A one-dimensional cluster ABCD with contact forces

The real line holds one particle A of mass 2, one particle B of mass 1, one particle C of mass 1 and one particle D of mass 1. H = Σpᵢ²/2mᵢ + Σgᵢⱼδ(xᵢ − xⱼ) over six pairs (ħ = 1), where g(AB) = −1, g(AC) = −1, g(AD) = 1, g(BC) = −1, g(BD) = −1 and g(CD) = −2. Is ABCD stable, and where is the bottom E of its spectrum?

Decimal bounds, including those on the margin of stability, are rounded outwards (lower ones down, upper ones up). Percentages come from the printed bounds.

A pair of reduced mass μ has the cusp exp(−κ|x|), with κ = −μg: κ(AB) = 1 × 2/3 = 2/3, κ(AC) = 1 × 2/3 = 2/3, κ(AD) = −1 × 2/3 = −2/3, κ(BC) = 1 × 1/2 = 1/2, κ(BD) = 1 × 1/2 = 1/2 and κ(CD) = 2 × 1/2 = 1. So AB is bound at −½ × 2/3 × 1 = −1/3, AC is bound at −½ × 2/3 × 1 = −1/3, BC is bound at −½ × 1/2 × 1 = −1/4, BD is bound at −½ × 1/2 × 1 = −1/4 and CD is bound at −½ × 1 × 2 = −1.

Hall–Post: the internal kinetic energy is the sum of the pairs' relative ones with weights (mᵢ + mⱼ)/5, and each weight divides that pair's energy. Dropping the AD repulsion leaves E ≥ −(1/3)/(3/5) − (1/3)/(3/5) − (1/4)/(2/5) − (1/4)/(2/5) − 1/(2/5) = −175/36 ≥ −4.8612.

Barta: E is at least the least Hψ/ψ of any positive ψ. The product ψ of the six cusps cancels every δ, and decays in each gap at the rate a = Σκ of the pairs spanning it. With vᵢ = −∂ᵢ ln ψ/mᵢ, the twelve orderings up to reflection have
ordering | a | v | Hψ/ψ = −Σ½mv² | probability, rounded to sum to 1
ABCD | 2/3, 1, 5/6 | −1/3, −1/3, 1/6, 5/6 | −19/36 | 0.2626
ABDC | 2/3, 1, 13/6 | −1/3, −1/3, −7/6, 13/6 | −115/36 | 0.1010
ACBD | 2/3, 3/2, 5/6 | −1/3, −5/6, 2/3, 5/6 | −37/36 | 0.1751
ACDB | 2/3, 3/2, 5/3 | −1/3, −5/6, −1/6, 5/3 | −67/36 | 0.0875
ADBC | 2/3, 17/6, 13/6 | −1/3, −13/6, 2/3, 13/6 | −181/36 | 0.0357
ADCB | 2/3, 17/6, 5/3 | −1/3, −13/6, 7/6, 5/3 | −163/36 | 0.0463
BACD | 5/3, 1, 5/6 | −5/3, 1/3, 1/6, 5/6 | −67/36 | 0.1050
BADC | 5/3, 1, 13/6 | −5/3, 1/3, −7/6, 13/6 | −163/36 | 0.0404
BCAD | 5/3, 17/6, 5/6 | −5/3, −7/6, 1, 5/6 | −41/12 | 0.0371
BDAC | 5/3, 3/2, 13/6 | −5/3, 1/6, −1/3, 13/6 | −139/36 | 0.0269
CABD | 13/6, 3/2, 5/6 | −13/6, 1/3, 2/3, 5/6 | −109/36 | 0.0539
CBAD | 13/6, 17/6, 5/6 | −13/6, −2/3, 1, 5/6 | −47/12 | 0.0285
The least value, in ADBC, proves E ≥ −181/36 ≥ −5.0278. The probabilities go as 1/Πa, and averaging with their unrounded values gives E ≤ −39329/18936 ≤ −2.0769.

The v need not be a gradient. Squaring ∂ᵢ + mᵢvᵢ proves E ≥ −max Σ½mv² whenever the separation speeds of two neighbours, before and after their exchange, add up to at least −2g: 2 for AB, 2 for AC, −2 for AD, 2 for BC, 2 for BD and 4 for CD. The optimum rounds to this, with v reversed and negated in mirror images.
ordering | v | Σ½mv²
ABCD | −0.83, −0.42, 0.17, 1.91 | 2.6156
ABDC | −0.71, −0.34, −0.25, 2.01 | 2.6132
ACBD | −0.82, −0.73, 0.68, 1.7 | 2.61505
ACDB | −0.71, −0.94, 0.7, 1.68 | 2.6021
ADBC | −0.14, −1.61, 0.3, 1.59 | 2.6247
ADCB | −0.17, −1.69, 0.67, 1.38 | 2.6336
BACD | −1.63, −0.04, 0.11, 1.6 | 2.6161
BADC | −1.3, 0.33, −0.94, 1.57 | 2.62815
BCAD | −1.53, −0.88, 0.97, 0.49 | 2.6186
BDAC | −1.24, 0.3, −0.43, 1.8 | 2.6187
CABD | −1.88, 0.03, 0.67, 1.13 | 2.631
CBAD | −1.79, −0.44, 0.92, 0.39 | 2.6213
In BADC, for instance, BA has 1.63 + 0.37 = 2 with ABDC, AD has −1.27 − 0.73 = −2 with BDAC and DC has 2.51 + 1.49 = 4 with BACD. Hence E ≥ −2.6336.

For an upper bound, let the rate in a gap depend freely on the two groups that it separates: a = 1.1 for A–BCD, 1.6 for B–ACD, 1.9 for C–ABD, 1.3 for D–ABC, 1.4 for AB–CD, 1.9 for AC–BD and 2.6 for AD–BC.
ordering | probability | v | Σ½mv² | contacts Σga
ABCD | 0.1553 | −0.55, −0.3, 0.1, 1.3 | 1.198 | −1.1 − 1.4 − 2.6 = −5.1
ABDC | 0.1063 | −0.55, −0.3, −0.5, 1.9 | 2.278 | −1.1 − 1.4 − 3.8 = −6.3
ACBD | 0.1144 | −0.55, −0.8, 0.6, 1.3 | 1.648 | −1.1 − 1.9 − 1.3 = −4.3
ACDB | 0.0930 | −0.55, −0.8, 0.3, 1.6 | 1.948 | −1.1 − 3.8 − 1.6 = −6.5
ADBC | 0.0572 | −0.55, −1.5, 0.7, 1.9 | 3.478 | 1.1 − 2.6 − 1.9 = −3.4
ADCB | 0.0679 | −0.55, −1.5, 1, 1.6 | 3.208 | 1.1 − 5.2 − 1.6 = −5.7
BACD | 0.1068 | −1.6, 0.1, 0.1, 1.3 | 2.140 | −1.6 − 1.4 − 2.6 = −5.6
BADC | 0.0731 | −1.6, 0.1, −0.5, 1.9 | 3.220 | −1.6 + 1.4 − 3.8 = −4
BCAD | 0.0575 | −1.6, −1, 0.65, 1.3 | 3.048 | −1.6 − 2.6 + 1.3 = −2.9
BDAC | 0.0538 | −1.6, −0.3, 0, 1.9 | 3.130 | −1.6 + 1.9 − 1.9 = −1.6
CABD | 0.0663 | −1.9, 0, 0.6, 1.3 | 2.830 | −1.9 − 1.9 − 1.3 = −5.1
CBAD | 0.0484 | −1.9, −0.7, 0.65, 1.3 | 3.318 | −1.9 − 2.6 + 1.3 = −3.2
The unrounded entries give E ≤ −2.4056, and sums of 3, 8 and 24 such functions give −2.4445, −2.4640 and −2.4717 (1.3 s).

Against E ≤ −2.4717, relative gaps are 97% for Hall–Post, 103% for Barta and 6.0% for the unrounded v, whose bound is −2.6199 (30 ms). Dropping the AD repulsion lowers that to −3.081. Uncertified, the optimum's multipliers (and the trial state) give probability 0.095 (0.129) to ABCD, 0.097 (0.108) to BACD and 0.090 (0.104) to ABDC, the trial state's three likeliest orderings, while ⟨δ⟩ is 0.84 (0.83) for AB, 0.85 (0.79) for AC, 0.24 (0.42) for AD, 0.88 (0.86) for BC, 0.77 (0.77) for BD and 1.07 (1.06) for CD.

The same bound on the fragments gives thresholds of at least −1.8832 for A + BCD, −4/3 for AB + CD, at least −1.2415 for B + ACD, at least −1.2223 for D + ABC, −7/12 for AC + BD, at least −0.5472 for C + ABD and −1/4 for AD + BC. So ABCD is stable, by at least 0.5885, or about 24% of |E|.